Is there a bond in the 14rδ state of CH⁶⁺?

An electron in ℝ³ has H = −½Δ − 6/r_A − 1/r_B in atomic units, with A and B fixed R apart. In ξ = (r_A+r_B)/R and η = (r_B−r_A)/R, the level that becomes 14r in the united atom, 14rδ, has axial angular momentum m = 2, no node in ξ and 11 nodes in η. With its energy E(R), does W = E + 6/R have a well, or dip under its limit at infinite R?

Bounds are rounded outwards (lower ones down, upper ones up), with the well's depth rounded down and distances after "good to" up. The percentage comes from the printed numbers.

The levels 3dδ, 4fδ, … differ only in η nodes and never cross. At large R the first 11 go to A's n = 3 to 13, so 14rδ ends at −9/98 on A, with n = 14 and parabolic numbers n₁ = 0, n₂ = 11. There W ≈ −9/98 + 5/R − 77/(2R²) − 2891/(2R³) (uncertified), which repels at long range through the charges 1 and 5 of the fragments.

With E = −2p²/R², 2r_Ar_B(H−E) is the sum of X = −∂(ξ²−1)∂ + 4/(ξ²−1) + p²(ξ²−1) − 7Rξ on ξ > 1 and Y = −∂(1−η²)∂ + 4/(1−η²) + p²(1−η²) − 5Rη on |η| < 1. X's lowest eigenvalue α and Y's twelfth β grow with p and cancel at the level, so 14rδ lies above a trial energy exactly when α + β > 0 there. On Laguerre and Legendre series, X and Y are diagonal plus a sum of squares. Dropping the squares beyond a cut gives exact floors under α and β, and zeroing the coefficients beyond it gives ceilings.
An uncertified scan of the curve suggests three distances, and their energies the trial value W = −0.05557, where p² = 3R + 0.027785R²:
R = 80, p² ≈ 417.82: α ≥ −483 and β ≥ 491, so α + β ≥ 8.
R = 100, p² ≈ 577.85: α ≤ −602.76 and β ≤ 602.73, so α + β ≤ −0.03.
R = 120, p² ≈ 760.10: α ≥ −723.28 and β ≥ 723.31, so α + β ≥ 0.03.
So W is under −0.05557 at 100 but above it at 80 and 120, and has a minimum between. Shorter cuts at N Laguerre and L Legendre terms show how many that takes:
N | L | W(80) ≥ | W(100) ≤ | W(120) ≥ | well? | time
2 | 27 | −0.077165 | −0.052475 | −0.230167 | undecided | 20 ms
3 | 30 | −0.054258 | −0.055578 | −0.127469 | undecided | 20 ms
3 | 33 | −0.053329 | −0.055578 | −0.071180 | undecided | 20 ms
3 | 36 | −0.053307 | −0.055578 | −0.056083 | undecided | 20 ms
4 | 39 | −0.052663 | −0.055591 | −0.055556 | yes | 40 ms
5 | 39 | −0.052655 | −0.055591 | −0.055551 | yes | 30 ms

Closer triples narrow it. W(88) is at least 0.00024 under W(86) and 1.6×10⁻⁵ under W(90). W(87.2) is at least 1.9×10⁻⁷ under W(87) and 8.2×10⁻⁷ under W(87.4). W(87.12) is at least 5.3×10⁻⁹ under W(87.1) and 8.3×10⁻⁹ under W(87.14). So a minimum lies within 0.02 of 87.12, where W ≤ −0.0556707.

Here are more enclosures along 14rδ. The kinetic energy T, and W's slope, which the virial theorem gives as −(W+T)/R from unrounded values, are uncertified.
R | E | W + 9/98 | T | slope
52 | [−0.1460, −0.1459] | [0.0612, 0.0614] | 0.129 | −0.0019
70 | [−0.13372, −0.13371] | [0.04383, 0.04385] | 0.0811 | −0.00047
88 | [−0.123848, −0.123847] | [0.036170, 0.036172] | 0.0549 | 8.1×10⁻⁶
110 | [−0.110110, −0.110109] | [0.036272, 0.036274] | 0.0554 | 1.9×10⁻⁶
126 | [−0.103258, −0.103257] | [0.036197, 0.036199] | 0.0867 | −0.00025
140 | [−0.10168, −0.10167] | [0.03301, 0.03303] | 0.0881 | −0.00021

To cover the gaps between these points, note that the product RE falls as R grows, with slope −T. So a floor under E at R keeps W ≥ −0.0557 inwards as far as (RE + 6)/(−0.0557):
E(126) ≥ −0.103258 gives RW ≥ −7.010508, good to 125.87.
E(125.87) ≥ −0.103275 gives RW ≥ −6.99922425, good to 125.66.
E(125.66) ≥ −0.10331 gives RW ≥ −6.9819346, good to 125.35.
E(125.35) ≥ −0.10342 gives RW ≥ −6.963697, good to 125.03.
E(125.03) ≥ −0.10354 gives RW ≥ −6.9456062, good to 124.7.
E(124.7) ≥ −0.10367 gives RW ≥ −6.927649, good to 124.38.
E(124.38) ≥ −0.10379 gives RW ≥ −6.9094002, good to 124.05.
E(124.05) ≥ −0.10392 gives RW ≥ −6.891276, good to 123.73.
E(123.73) ≥ −0.10405 gives RW ≥ −6.8741065, good to 123.42.
E(123.42) ≥ −0.10417 gives RW ≥ −6.8566614, good to 123.1.
In all, 252 steps reach 0, the shortest 0.044 long at R = 87.3. W ≥ −0.055676 takes 454 steps (8.6 s). W ≥ −0.0556715 takes 862 steps (14 s).

So the least W for R ≤ 126 is in [−0.0556715, −0.0556707], a gap of 2.5% of the depth 3.26×10⁻⁵ that comes next. Leaving the well outwards costs at least 3.26×10⁻⁵ hartree, as W(126) ≥ −0.0556381. Its bottom is at least 0.036 above −9/98, so this well is only metastable.